Width of the second band of the optical superlattice −10 cos 4x + 15 cos 6x + 12 cos 8x

An atom on the infinite line has H = −d²/dx² + V with V = −10 cos 4x + 15 cos 6x + 12 cos 8x, of period π, in recoil units. Bound the width of band 2, counting the lowest as 1.

Bounds are rounded outwards (lower ones down, upper ones up). Percentages, and bounds on the width for this V, come from the printed numbers.

V is even, so by Floquet theory gap n lies between the levels aₙ and bₙ that grow out of cos nx and sin nx. Band 2 runs from max(a₁, b₁) to min(a₂, b₂), and bounding all four as below shows that these are a₁ and a₂. Subdividing the period proves V ≥ v = −22.9, against −37 from the amplitudes alone.

a₁ is the lowest level among cos x, cos 3x, cos 5x, …, where
V cos x = −5 cos 3x + 2.5 cos 5x + 13.5 cos 7x + 6 cos 9x
V cos 3x = −5 cos x + 7.5 cos 3x + 6 cos 5x − 5 cos 7x + 7.5 cos 9x + 6 cos 11x
V cos 5x = 2.5 cos x + 6 cos 3x − 5 cos 9x + 7.5 cos 11x + 6 cos 13x
V cos 7x = 13.5 cos x − 5 cos 3x − 5 cos 11x + 7.5 cos 13x + 6 cos 15x
V cos 9x = 6 cos x + 7.5 cos 3x − 5 cos 5x − 5 cos 13x + 7.5 cos 15x + 6 cos 17x
Twice the mean of f(H − E)g, for f and g up to cos 9x, is the matrix

  [1 − E, −5, 2.5, 13.5, 6]
  [−5, 16.5 − E, 6, −5, 7.5]
  [2.5, 6, 25 − E, 0, −5]
  [13.5, −5, 0, 49 − E, 0]
  [6, 7.5, −5, 0, 81 − E]

At E = −4.41 its pivots in Gaussian elimination (exact in sign) are 5.41, 16.3, 24.0, 12.1 and −0.700. As one is negative, min–max gives a₁ < −4.41. On the omitted waves H − E ≥ q² + v − E, where q ≥ 11 is the wave number. So the Schur complement is at least the matrix minus Σ uuᵀ/(q² + v − E), with u each wave's column of couplings. For the lower bound take E = −4.49:

omitted | u | denominator
cos 11x | (0, 6, 7.5, −5, 0) | 121 − 22.9 + 4.49 = 102.59
cos 13x | (0, 0, 6, 7.5, −5) | 169 − 22.9 + 4.49 = 150.59
cos 15x | (0, 0, 0, 6, 7.5) | 225 − 22.9 + 4.49 = 206.59
cos 17x | (0, 0, 0, 0, 6) | 289 − 22.9 + 4.49 = 270.59

The entries that change are
(2, 2): 20.99 − 36/102.59 ≈ 20.6391
(2, 3): 6 − 45/102.59 ≈ 5.5614
(2, 4): −5 + 30/102.59 ≈ −4.7076
(3, 3): 29.49 − 56.25/102.59 − 36/150.59 ≈ 28.7026
(3, 4): 0 + 37.5/102.59 − 45/150.59 ≈ 0.0667
(3, 5): −5 + 30/150.59 ≈ −4.8008
(4, 4): 53.49 − 25/102.59 − 56.25/150.59 − 36/206.59 ≈ 52.6985
(4, 5): 0 + 37.5/150.59 − 45/206.59 ≈ 0.0312
(5, 5): 85.49 − 25/150.59 − 56.25/206.59 − 36/270.59 ≈ 84.9187

The pivots become 5.49, 16.1, 23.7, 11.9 and 0.614. As none is negative, a₁ ≥ −4.49.

a₂ is the second level among 1, cos 2x, cos 4x, …, where
V × 1 = −10 cos 4x + 15 cos 6x + 12 cos 8x
V cos 2x = −5 cos 2x + 7.5 cos 4x + cos 6x + 7.5 cos 8x + 6 cos 10x
V cos 4x = −5 + 7.5 cos 2x + 6 cos 4x − 5 cos 8x + 7.5 cos 10x + 6 cos 12x
V cos 6x = 7.5 + cos 2x − 5 cos 10x + 7.5 cos 12x + 6 cos 14x
V cos 8x = 6 + 7.5 cos 2x − 5 cos 4x − 5 cos 12x + 7.5 cos 14x + 6 cos 16x
Up to cos 8x the matrix is

  [−2E, 0, −10, 15, 12]
  [0, −1 − E, 7.5, 1, 7.5]
  [−10, 7.5, 22 − E, 0, −5]
  [15, 1, 0, 36 − E, 0]
  [12, 7.5, −5, 0, 64 − E]

At E = −3.94 its pivots are 7.88, 2.94, −5.88, 57.2 and −0.270. As two are negative, a₂ < −3.94. For the lower bound take E = −4.27:

omitted | u | denominator
cos 10x | (0, 6, 7.5, −5, 0) | 100 − 22.9 + 4.27 = 81.37
cos 12x | (0, 0, 6, 7.5, −5) | 144 − 22.9 + 4.27 = 125.37
cos 14x | (0, 0, 0, 6, 7.5) | 196 − 22.9 + 4.27 = 177.37
cos 16x | (0, 0, 0, 0, 6) | 256 − 22.9 + 4.27 = 237.37

The entries that change are
(2, 2): 3.27 − 36/81.37 ≈ 2.8276
(2, 3): 7.5 − 45/81.37 ≈ 6.9470
(2, 4): 1 + 30/81.37 ≈ 1.3687
(3, 3): 26.27 − 56.25/81.37 − 36/125.37 ≈ 25.2916
(3, 4): 0 + 37.5/81.37 − 45/125.37 ≈ 0.1019
(3, 5): −5 + 30/125.37 ≈ −4.7607
(4, 4): 40.27 − 25/81.37 − 56.25/125.37 − 36/177.37 ≈ 39.3111
(4, 5): 0 + 37.5/125.37 − 45/177.37 ≈ 0.0454
(5, 5): 68.27 − 25/125.37 − 56.25/177.37 − 36/237.37 ≈ 67.6018

The pivots become 8.54, 2.83, −3.49, 71.0 and 0.384. As only one is negative, a₂ ≥ −4.27.

So 0.14 ≤ a₂ − a₁ ≤ 0.55. With other numbers of waves in each sector:

waves | a₁ | a₂ | uncertainty/width | time
2 | [−7.3, −0.4] | [−7.0, 0.1] | 4981% | 4 ms
3 | [−6.4, −1.1] | [−5.1, −0.4] | 3558% | 3 ms
4 | [−4.8, −3.6] | [−5.1, −2.0] | 1530% | 3 ms
5 | [−4.485, −4.416] | [−4.27, −3.94] | 142% | 3 ms
6 | [−4.480, −4.433] | [−4.198, −4.160] | 30% | 3 ms
7 | [−4.477, −4.456] | [−4.197, −4.169] | 17% | 3 ms
8 | [−4.4747, −4.4727] | [−4.1942, −4.1863] | 3.5% | 3 ms
9 | [−4.474539, −4.474492] | [−4.19347, −4.19320] | 0.11% | 3 ms
10 | [−4.474539, −4.474494] | [−4.193450, −4.193408] | 0.031% | 3 ms
11 | [−4.4745370, −4.4745271] | [−4.193449, −4.193429] | 0.011% | 3 ms
12 | [−4.47453660, −4.47453612] | [−4.1934481, −4.1934454] | 0.0011% | 3 ms
13 | [−4.47453658, −4.47453656] | [−4.19344797, −4.19344793] | 2.1×10⁻⁵% | 3 ms

The width therefore lies in [0.28108859, 0.28108865], about 9.4% of the free value 4 − 1.

A band's Wannier function is centred on x = 0 if its two edges have the same parity, and on π/2 otherwise (Kohn, Zak). Certified with up to 24 waves, and rounded outwards:

band | bottom | top | centre
1 | a₀ ≥ −5.67 | b₁ ≤ −5.51 | π/2
2 | a₁ ≥ −4.48 | a₂ ≤ −4.19 | 0
3 | b₂ ≥ −0.96 | b₃ ≤ −0.75 | 0
4 | a₃ ≥ 12.91 | b₄ ≤ 13.36 | π/2

Changing one amplitude:

amplitude of cos 8x | width of band 2
−12 | [0.0506, 0.0507]
0 | [0.0799, 0.0800]
6 | [0.111, 0.112]
12 | [0.281, 0.282]
24 | [0.123, 0.124]
36 | [0.0119, 0.0120]